Sums of squares for a spin-½ chain with XIZ, XZX and YZY terms

Each site n ∈ ℤ has a spin ½, with Pauli matrices Xₙ, Yₙ, Zₙ, and

H = Σₙ [XₙZₙ₊₂ + XₙZₙ₊₁Xₙ₊₂ − YₙZₙ₊₁Yₙ₊₂].

Bound the ground-state energy per site, e, by writing H as a constant plus squares.

Bounds are rounded outwards (lower ones down, upper ones up), but values after ≈ are rounded to the nearest. Gaps come from the printed numbers.

Term by term, e ≥ −3. Anticommuting terms do better: (X₁Z₃ + X₁Z₂X₃ − Y₃Z₄Y₅)² = 3, so e ≥ −√3 ≥ −1.733.

A square A†A has a nonnegative mean, and a Pauli string's lies in [−1, 1]. Write ≃ for equality once summed over translates.
A = 11 + 2X₁Z₃ + 5X₃Z₅ − 6Y₁Z₂Y₃ + 6X₃Z₄X₅ has A†A = 222 + 44X₁Z₃ + 110X₃Z₅ − 132Y₁Z₂Y₃ − 24Z₁Z₂X₃ + 132X₃Z₄X₅ ≃ 222 + 154X₁Z₃ + 132X₁Z₂X₃ − 132Y₁Z₂Y₃ − 24Z₁Z₂X₃.
B = 2 − 2iY₃ + iY₁Z₂ − Y₁Z₂Y₃ + 2X₃Z₄X₅ has B†B = 14 − 8Y₁Z₂Y₃ + 8X₃Z₄X₅ + 8Z₃Z₄X₅ ≃ 14 + 8X₁Z₂X₃ − 8Y₁Z₂Y₃ + 8Z₁Z₂X₃.
The summand of H is then ≃ (1/154) A†A + (1/56) B†B − 521/308 + (1/77) Z₁Z₂X₃, so e ≥ −521/308 − 1/77 = −75/44 ≈ −1.7045.

Matrix-product states of bond dimension χ give e ≤ −1.211 (χ = 2), −1.370 (χ = 4), −1.408 (χ = 8), −1.423 (χ = 16) and −1.427 (χ = 32). From its unrounded means, the best has ⟨A†A⟩ = 32 and ⟨B†B⟩ = 3.3. With their weights these contribute 0.208 + 0.059 = 0.267 to its excess of about 0.278 over −75/44, and the leftover strings the rest. The best product state found has −0.870, which puts the correlation energy at about 0.557. Gaps to −1.427 below are fractions of that.

A semidefinite program finds the best squares built from all strings, of limited length, in a window of sites, with leftover terms of H bounded by their size:

most factors | most sites spanned | window | strings | e ≥ | gap | time
1 | 1 | 4 | 13 | −3 | 282% | 0.02 s
1 | 1 | 12 | 37 | −3 | 282% | 0.02 s
2 | 2 | 4 | 40 | −2.170 | 133% | 0.03 s
2 | 2 | 10 | 112 | −1.900 | 85% | 0.3 s
2 | 3 | 6 | 100 | −1.774 | 62% | 0.2 s
3 | 3 | 4 | 112 | −2.130 | 126% | 0.2 s
3 | 3 | 6 | 208 | −1.601 | 31% | 2 s
2 | 3 | 10 | 184 | −1.743 | 57% | 2 s

So −1.601 ≤ e ≤ −1.427. The lower bound comes from the row (3, 3, 6), by a separate certificate that is not printed. The row (2, 3, 6) falls from −1.774 to −1.817 when the squares may not use Zₙ anywhere, −1.816 without ZₙZₙ₊₁, −1.813 without XₙYₙ₊₂, −1.810 without Yₙ, −1.808 without Xₙ, −1.804 without XₙXₙ₊₂, −1.796 without ZₙXₙ₊₁ and −1.794 without ZₙYₙ₊₁. Other strings, which it uses no more than these, were not tested.

uncertified mean | best row's optimum | trial state
XₙZₙ₊₂ | −0.362 | −0.314
XₙZₙ₊₁Xₙ₊₂ | −0.578 | −0.553
YₙZₙ₊₁Yₙ₊₂ | 0.660 | 0.560
ZₙZₙ₊₁Xₙ₊₂ | −0.263 | −0.227